Anticommuting sets for the Majorana–Hubbard model on a graph of eight sites and eight bonds

The γᵢ are Hermitian, with γᵢγⱼ + γⱼγᵢ = 2δᵢⱼ, and act on 16 states, of both fermion parities. A string is a Hermitian product such as iγ₁γ₂, and squares to 1. Enclose the lowest eigenvalue E₀ of
  (a) H = −iγ₁γ₂ − iγ₁γ₃ − iγ₂γ₄ − iγ₃γ₄ − iγ₄γ₅ − iγ₄γ₆ − iγ₆γ₇ − iγ₇γ₈ − 2γ₁γ₂γ₃γ₄
  (b) H = −2iγ₁γ₂ − 2iγ₁γ₃ − iγ₂γ₄ − iγ₃γ₄ − 2iγ₄γ₅ − iγ₄γ₆ − 2iγ₆γ₇ + 3iγ₇γ₈ + 3γ₁γ₂γ₃γ₄
  (c) H = iγ₁γ₂ + iγ₁γ₃ − iγ₂γ₄ − iγ₃γ₄ + 2iγ₄γ₅ − iγ₄γ₆ + 2iγ₆γ₇ + 2iγ₇γ₈ − γ₁γ₂γ₃γ₄

Bounds are rounded outwards (lower ones down, upper ones up). Percentages come from the rounded numbers as printed.

(a) Giving each term its own lowest eigenvalue, E₀ ≥ −10. These terms anticommute:
  iγ₁γ₂ with iγ₁γ₃, iγ₂γ₄
  iγ₁γ₃ with iγ₃γ₄
  iγ₂γ₄ with iγ₃γ₄, iγ₄γ₅, iγ₄γ₆
  iγ₃γ₄ with iγ₄γ₅, iγ₄γ₆
  iγ₄γ₅ with iγ₄γ₆, γ₁γ₂γ₃γ₄
  iγ₄γ₆ with iγ₆γ₇, γ₁γ₂γ₃γ₄
  iγ₆γ₇ with iγ₇γ₈
A sum Σ aP of mutually anticommuting strings squares to Σ a², so it is at least −√(Σ a²). Splitting the terms into such groups,
  −iγ₁γ₂ − iγ₁γ₃ ≥ −√(1 + 1) = −√2
  −iγ₂γ₄ − iγ₃γ₄ ≥ −√(1 + 1) = −√2
  −2γ₁γ₂γ₃γ₄ − iγ₄γ₅ − iγ₄γ₆ ≥ −√(4 + 1 + 1) = −√6
  −iγ₆γ₇ − iγ₇γ₈ ≥ −√(1 + 1) = −√2
and E₀ ≥ −3√2 − √6 ≥ −6.6922.

Putting a = ⟨P⟩ gives Σ⟨P⟩² ≤ 1 on any such set. These inequalities can be added with weights, even where the sets overlap. The weighted sets
  2 × {iγ₁γ₂, iγ₁γ₃}
  2 × {iγ₂γ₄, iγ₃γ₄, iγ₄γ₅, iγ₄γ₆}
  3 × {iγ₄γ₅, iγ₄γ₆, γ₁γ₂γ₃γ₄}
  2 × {iγ₆γ₇, iγ₇γ₈}
add up to 2⟨iγ₁γ₂⟩² + 2⟨iγ₁γ₃⟩² + 2⟨iγ₂γ₄⟩² + 2⟨iγ₃γ₄⟩² + 5⟨iγ₄γ₅⟩² + 5⟨iγ₄γ₆⟩² + 2⟨iγ₆γ₇⟩² + 2⟨iγ₇γ₈⟩² + 3⟨γ₁γ₂γ₃γ₄⟩² ≤ 9. By Cauchy–Schwarz, with each squared coupling divided by its coefficient in that sum,
  ⟨H⟩² ≤ 9·(1/2 + 1/2 + 1/2 + 1/2 + 1/5 + 1/5 + 1/2 + 1/2 + 4/3) = 213/5,
so E₀ ≥ −6.5269.

For an upper bound, start from the uniform mixture with iγ₁γ₃ = iγ₂γ₄ = iγ₇γ₈ = 1. With c = cos θ and s = sin θ, U = exp(iθG/2) has U†PU = cP + i·sPG if P anticommutes with G. Apply U in turn for
  G = iγ₆γ₈, c₁ = 21/29, s₁ = 20/29
  G = iγ₂γ₅, c₂ = 24/25, s₂ = −7/25
  G = iγ₂γ₆, c₃ = 24/25, s₃ = −7/25
Only products of the fixed strings have nonzero means in the starting state, so ⟨iγ₁γ₂⟩ = ⟨iγ₃γ₄⟩ = 0, ⟨iγ₁γ₃⟩ = 1, ⟨iγ₂γ₄⟩ = ⟨γ₁γ₂γ₃γ₄⟩ = c₂c₃ = 576/625, ⟨iγ₄γ₅⟩ = −s₂ = 7/25, ⟨iγ₄γ₆⟩ = −c₂s₃ = 168/625, ⟨iγ₆γ₇⟩ = s₁c₃ = 96/145, ⟨iγ₇γ₈⟩ = c₁ = 21/29. This gives ⟨H⟩ = −1 − 576/625 − 7/25 − 168/625 − 96/145 − 21/29 − 2·(576/625) ≤ −5.6998.

Hence −6.5269 ≤ E₀ ≤ −5.6998, a gap of 15% of the trial energy's depth below the spectrum's mean (at 0). Numerically (uncertified) E₀ ≈ −5.7385, so the lower bound has 95% of the slack.

(b) Term by term, E₀ ≥ −17. Grouping the terms,
  −2iγ₁γ₂ − 2iγ₁γ₃ ≥ −√(4 + 4) = −2√2
  −iγ₂γ₄ − iγ₃γ₄ ≥ −√(1 + 1) = −√2
  3γ₁γ₂γ₃γ₄ − 2iγ₄γ₅ − iγ₄γ₆ ≥ −√(9 + 4 + 1) = −√14
  −2iγ₆γ₇ + 3iγ₇γ₈ ≥ −√(4 + 9) = −√13
and E₀ ≥ −3√2 − √13 − √14 ≥ −11.5899.

The weighted sets
  4 × {iγ₁γ₂, iγ₁γ₃}
  2 × {iγ₂γ₄, iγ₃γ₄, iγ₄γ₅, iγ₄γ₆}
  5 × {iγ₄γ₅, iγ₄γ₆, γ₁γ₂γ₃γ₄}
  5 × {iγ₆γ₇, iγ₇γ₈}
add up to 4⟨iγ₁γ₂⟩² + 4⟨iγ₁γ₃⟩² + 2⟨iγ₂γ₄⟩² + 2⟨iγ₃γ₄⟩² + 7⟨iγ₄γ₅⟩² + 7⟨iγ₄γ₆⟩² + 5⟨iγ₆γ₇⟩² + 5⟨iγ₇γ₈⟩² + 5⟨γ₁γ₂γ₃γ₄⟩² ≤ 16. By Cauchy–Schwarz,
  ⟨H⟩² ≤ 16·(4/4 + 4/4 + 1/2 + 1/2 + 4/7 + 1/7 + 4/5 + 9/5 + 9/5) = 4544/35,
so E₀ ≥ −11.3943.

For an upper bound, start from the uniform mixture with iγ₁γ₂ = iγ₃γ₄ = 1, iγ₇γ₈ = −1. Apply U in turn for
  G = iγ₆γ₈, c₁ = 4/5, s₁ = −3/5
  G = γ₁γ₂γ₃γ₅, c₂ = 15/17, s₂ = 8/17
  G = iγ₂γ₃, c₃ = 12/13, s₃ = 5/13
Then ⟨iγ₁γ₂⟩ = c₃ = 12/13, ⟨iγ₁γ₃⟩ = s₃ = 5/13, ⟨iγ₂γ₄⟩ = −c₂s₃ = −75/221, ⟨iγ₃γ₄⟩ = c₂c₃ = 180/221, ⟨iγ₄γ₅⟩ = s₂ = 8/17, ⟨iγ₄γ₆⟩ = 0, ⟨iγ₆γ₇⟩ = −s₁ = 3/5, ⟨iγ₇γ₈⟩ = −c₁ = −4/5, ⟨γ₁γ₂γ₃γ₄⟩ = −c₂ = −15/17. This gives ⟨H⟩ = −2·(12/13) − 2·(5/13) + 75/221 − 180/221 − 2·(8/17) − 2·(3/5) + 3·(−4/5) + 3·(−15/17) ≤ −10.2787.

Hence −11.3943 ≤ E₀ ≤ −10.2787, a gap of 11% of the trial energy's depth below the spectrum's mean (at 0). Numerically E₀ ≈ −10.4284, so the lower bound has 87% of the slack.

(c) Term by term, E₀ ≥ −12. Grouping the terms,
  iγ₁γ₂ + iγ₁γ₃ ≥ −√(1 + 1) = −√2
  −iγ₂γ₄ − iγ₃γ₄ + 2iγ₄γ₅ − iγ₄γ₆ ≥ −√(1 + 1 + 4 + 1) = −√7
  2iγ₆γ₇ + 2iγ₇γ₈ ≥ −√(4 + 4) = −2√2
  −γ₁γ₂γ₃γ₄ ≥ −1
and E₀ ≥ −1 − 3√2 − √7 ≥ −7.8884.

The weighted sets
  3 × {iγ₁γ₂, iγ₁γ₃}
  4 × {iγ₂γ₄, iγ₃γ₄, iγ₄γ₅, iγ₄γ₆}
  3 × {iγ₄γ₅, iγ₄γ₆, γ₁γ₂γ₃γ₄}
  6 × {iγ₆γ₇, iγ₇γ₈}
add up to 3⟨iγ₁γ₂⟩² + 3⟨iγ₁γ₃⟩² + 4⟨iγ₂γ₄⟩² + 4⟨iγ₃γ₄⟩² + 7⟨iγ₄γ₅⟩² + 7⟨iγ₄γ₆⟩² + 6⟨iγ₆γ₇⟩² + 6⟨iγ₇γ₈⟩² + 3⟨γ₁γ₂γ₃γ₄⟩² ≤ 16. By Cauchy–Schwarz,
  ⟨H⟩² ≤ 16·(1/3 + 1/3 + 1/4 + 1/4 + 4/7 + 1/7 + 4/6 + 4/6 + 1/3) = 1192/21,
so E₀ ≥ −7.5341.

For an upper bound, start from the uniform mixture with iγ₁γ₃ = iγ₄γ₅ = iγ₇γ₈ = −1. Apply U in turn for
  G = iγ₆γ₈, c₁ = 21/29, s₁ = 20/29
  G = iγ₂γ₃, c₂ = 21/29, s₂ = −20/29
  G = iγ₃γ₅, c₃ = 15/17, s₃ = −8/17
  G = iγ₅γ₆, c₄ = 24/25, s₄ = −7/25
Then ⟨iγ₁γ₂⟩ = s₂ = −20/29, ⟨iγ₁γ₃⟩ = −c₂c₃ = −315/493, ⟨iγ₂γ₄⟩ = 0, ⟨iγ₃γ₄⟩ = −s₃ = 8/17, ⟨iγ₄γ₅⟩ = −c₃c₄ = −72/85, ⟨iγ₄γ₆⟩ = −c₃s₄ = 21/85, ⟨iγ₆γ₇⟩ = −s₁c₄ = −96/145, ⟨iγ₇γ₈⟩ = −c₁ = −21/29, ⟨γ₁γ₂γ₃γ₄⟩ = s₂s₃ = 160/493. This gives ⟨H⟩ = −20/29 − 315/493 − 8/17 + 2·(−72/85) − 21/85 + 2·(−96/145) + 2·(−21/29) − 160/493 ≤ −6.8373.

Hence −7.5341 ≤ E₀ ≤ −6.8373, a gap of 10% of the trial energy's depth below the spectrum's mean (at 0). Numerically E₀ ≈ −6.9609, so the lower bound has 82% of the slack.